One proton and ten neutrons in the 0h11/2 shell with pairing and a quadrupole force: bounds on the lowest I = 17/2, T = 9/2 level

One proton and ten neutrons occupy one j = 11/2 orbit, a finite basis of 24 states. In MeV,
H = −5 n₀ − 0.92 n₁ − 0.76 n₂ − 0.53 n₃ − 0.27 n₄ + 0.01 n₅ + 0.26 n₆ + 0.44 n₇ + 0.51 n₈ + 0.4 n₉ + 0.05 n₁₀ − 0.6 n₁₁,
where n_J counts the pairs of angular momentum J = 0, …, 11 (isospin 1 for even J, 0 for odd). The pair energies are those of a quadrupole–quadrupole attraction, rounded, with a further 4 MeV of attraction for J = 0. Bound E, the lowest of the four levels with total spin I = 17/2 and isospin T = 9/2.

Bounds are rounded outwards (lower ones down, upper ones up), and the certificate's collected terms down. Gaps and percentages come from the printed numbers.

⟨H⟩ depends only on the mean n_J ≥ 0, so minimizing it under any conditions that every state obeys bounds E from below. There are 11·10/2 = 55 pairs, so E ≥ 55·(−5) = −275. Written as a sum over pairs, T² fixes Y = n₀ + n₂ + n₄ + n₆ + n₈ + n₁₀ at T(T + 1)/2 + 3·11·9/8 = 99/2. Likewise I² fixes X = 2 n₁ + 6 n₂ + 12 n₃ + 20 n₄ + 30 n₅ + 42 n₆ + 56 n₇ + 72 n₈ + 90 n₉ + 110 n₁₀ + 132 n₁₁ at I(I + 1) + 11·9·j(j + 1) = 323/4 + 14157/4 = 3620. These sum rules give −117.94, at n₀ ≈ 23.19, n₁₀ ≈ 26.31 and n₁₁ = 11/2.

The square of the rank-k multipole operator (k = 2, …, 11) can't be negative. Recoupled into pairs, it is G_k = 11 + 2 Σ R_k(J) n_J ≥ 0, with R_k(J) = −12(−1)^J{11/2 11/2 J; 11/2 11/2 k} (a 6j symbol). The isovector one (k ≥ 1) is G′_k = 33 + 2 (Σ_(J even) − 3 Σ_(J odd)) R_k(J) n_J ≥ 0. The SO(5) quasi-spin Casimir gives n₀ = [(11 − v)(19 − v)/4 + t(t + 1) − 99/4]/12 at seniority v and reduced isospin t. State counting allows (v, t) = (3, 3/2) and (3, 1/2), with n₀ = 11/12 and 2/3, so 2/3 ≤ n₀ ≤ 11/12.

Of these 23 inequalities the minimum violates twelve. Each step imposes the violated one that raises the bound most. Only the closest runners-up are named, and bounds come from the unrounded minima.
1. Imposing n₀ ≤ 11/12 gives E ≥ −24.54, at n₀ = 11/12, n₂ ≈ 23.559, n₁₀ ≈ 25.024 and n₁₁ = 11/2. In its place, G₅ (which was −52) would give −39.76, G₃ (which was −54) would give −45.26 and G₁₁ (which was −35) would give −50.17.
2. G₃ = 11 − (6006 n₀ + 4998 n₁ + 3198 n₂ + 1006 n₃ − 1058 n₄ − 2450 n₅ − 2730 n₆ − 1722 n₇ + 294 n₈ + 2358 n₉ + 2574 n₁₀ − 2178 n₁₁)/3003 is −33.4 there. Imposing G₃ ≥ 0 gives E ≥ −15.39, at n₀ = 11/12, n₂ ≈ 2.77, n₄ ≈ 24.03, n₁₀ ≈ 21.79 and n₁₁ = 11/2. In its place, G₆ (which was −7.4) would give −19.33, G₁₁ (which was −19) would give −19.79 and G₅ (which was −6.3) would give −21.73.
3. G₄ = 11 + (6006 n₀ + 4326 n₁ + 1614 n₂ − 1058 n₃ − 2593 n₄ − 2345 n₅ − 525 n₆ + 1659 n₇ + 2373 n₈ + 333 n₉ − 2871 n₁₀ + 1089 n₁₁)/3003 is −25.3 there. Imposing G₄ ≥ 0 gives E ≥ −11.58, at n₀ = 11/12, n₂ ≈ 12.03, n₄ ≈ 0.131, n₆ ≈ 17.45, n₁₀ ≈ 18.96 and n₁₁ = 11/2. In its place, G₁₀ (which was −10) would give −12.91.
4. G₁₁ = 11 − (1352078 n₀ − 1144066 n₁ + 817190 n₂ − 490314 n₃ + 245157 n₄ − 100947 n₅ + 33649 n₆ − 8855 n₇ + 1771 n₈ − 253 n₉ + 23 n₁₀ − n₁₁)/676039 is −6.3 there. Imposing G₁₁ ≥ 0 gives E ≥ −8.76, at n₀ = 11/12, n₁ ≈ 1.53, n₂ ≈ 8.96, n₆ ≈ 18.79, n₈ ≈ 1.09, n₁₀ ≈ 19.74 and n₁₁ ≈ 3.97. In its place, G′₁ (which was −13) would give −9.95.
5. G₅ = 11 − (14586 n₀ + 8466 n₁ − 102 n₂ − 5950 n₃ − 5695 n₄ − 307 n₅ + 4953 n₆ + 4269 n₇ − 2445 n₈ − 5625 n₉ + 4851 n₁₀ − 1089 n₁₁)/7293 is −17.4 there. Imposing G₅ ≥ 0 gives E ≥ −8.01, at n₀ = 11/12, n₁ ≈ 1.06, n₂ ≈ 6.16, n₄ ≈ 8.35, n₆ ≈ 9.31, n₈ ≈ 7.58, n₁₀ ≈ 17.19 and n₁₁ ≈ 4.44. In its place, G₈ (which was −7.8) would give −8.26.
6. G₁₀ = 11 + (58786 n₀ − 31654 n₁ − 3230 n₂ + 25194 n₃ − 28101 n₄ + 19551 n₅ − 9709 n₆ + 3535 n₇ − 931 n₈ + 169 n₉ − 19 n₁₀ + n₁₁)/29393 is −0.29 there. Imposing G₁₀ ≥ 0 gives E ≥ −7.92, at n₀ = 11/12, n₁ ≈ 0.991, n₂ ≈ 6.18, n₃ ≈ 0.114, n₄ ≈ 8.20, n₆ ≈ 9.37, n₈ ≈ 7.63, n₁₀ ≈ 17.21 and n₁₁ ≈ 4.39.
Now all 23 hold. For a certificate, subtract the conditions with rounded multipliers, collect terms, and give all 55 pairs the lowest coefficient:
H ≥ H − 4.2063 (11/12 − n₀) − 0.24647 G₃ − 0.15786 G₄ − 0.60155 G₁₁ − 0.12428 G₅ − 0.33667 G₁₀ − 1.4163 (Y − 99/2) − 0.0030292 (X − 3620)
≥ 61.0816 − 1.2545 n₀ − 1.2545 n₁ − 1.2545 n₂ − 1.2545 n₃ − 1.2545 n₄ − 0.4777 n₅ − 1.2545 n₆ + 0.0662 n₇ − 1.2545 n₈ + 0.2053 n₉ − 1.2545 n₁₀ − 1.2545 n₁₁
≥ 61.0816 − 55·1.2545 ≥ −7.92.
Leaving out one group at a time, the linear program falls to −14.49 without the odd-rank G_k, to −12.64 without seniority and to −11.44 without the even-rank G_k, and can spare the G′_k.

Trial states in this sector bound E from above. One of greatest G₂, with n_J ≈ 0.72, 0.33, 3.83, 0.34, 7.02, 1.01, 10.08, 0.74, 12.19, 1.19, 15.65, 1.90, gives E ≤ 0.38. The best I = 17/2, T = 9/2 vector in 20 determinants (40 ms), with n_J ≈ 0.89, 0.23, 3.61, 0.58, 6.99, 0.68, 9.97, 1.08, 12.44, 1.12, 15.60, 1.81, gives E ≤ −0.03. The best vector's excess of 7.89 MeV over −7.92 comes from the certificate's terms (multiplier times value in the unrounded state), led by 0.60155·2.73 for G₁₁ (21%), 1.4598·1.12 for n₉ (21%), 1.3207·1.08 for n₇ (18%), 0.33667·2.83 for G₁₀ (12%) and 0.24647·3.34 for G₃ (10%).

For O of the form a†a†a† (T1) or a†a†a (T2), the three-body terms of O†O + OO† ≥ 0 cancel, which leaves 61 matrix conditions on the n_J, of size ≤ 12. Step 6 violates 28, above all T2 at rank 13/2 and isospin 1/2. That one implies −8 n₀ + 51 n₁ − 23 n₂ + 93 n₃ − 18 n₄ + 77 n₅ − 7 n₆ + 42 n₇ + 4 n₈ + 5 n₉ + 18 n₁₀ − 52 n₁₁ ≥ 0, where step 6 has −190, and this cut alone gives −6.40. With all 61, a minimum (uncertified) has n_J ≈ 0.92, 0.40, 4.94, 0.72, 7.25, 0.58, 9.08, 0.27, 10.99, 0.73, 16.33, 2.80.
conditions | E ≥ | gap | time
sum rules | −117.94 | 2140% | <1 ms
linear program | −7.92 | 143% | 5 ms
+ T1 | −4.75 | 86% | 50 ms
+ T2 | −3.54 | 64% | 0.1 s
Gaps to the upper bound are shares of the 5.51 MeV spread of the pair energies. So −3.54 ≤ E ≤ −0.03 MeV, with the lower bound from the T2 row, whose own certificate isn't printed.

For 11 nucleons and I = 17/2, each isospin has its own value of Y, and so its own two lower bounds and upper bound:
T | levels | linear program | + T1, T2 | E ≤
1/2 | 957 | −26.39 | −19.23 | −13.37
3/2 | 859 | −24.43 | −17.35 | −11.88
5/2 | 327 | −21.00 | −14.17 | −8.99
7/2 | 58 | −15.92 | −9.62 | −5.16
9/2 | 4 | −7.92 | −3.54 | −0.03
The best trial state has T = 1/2, but these figures don't exclude T = 3/2 or 5/2 as the lowest.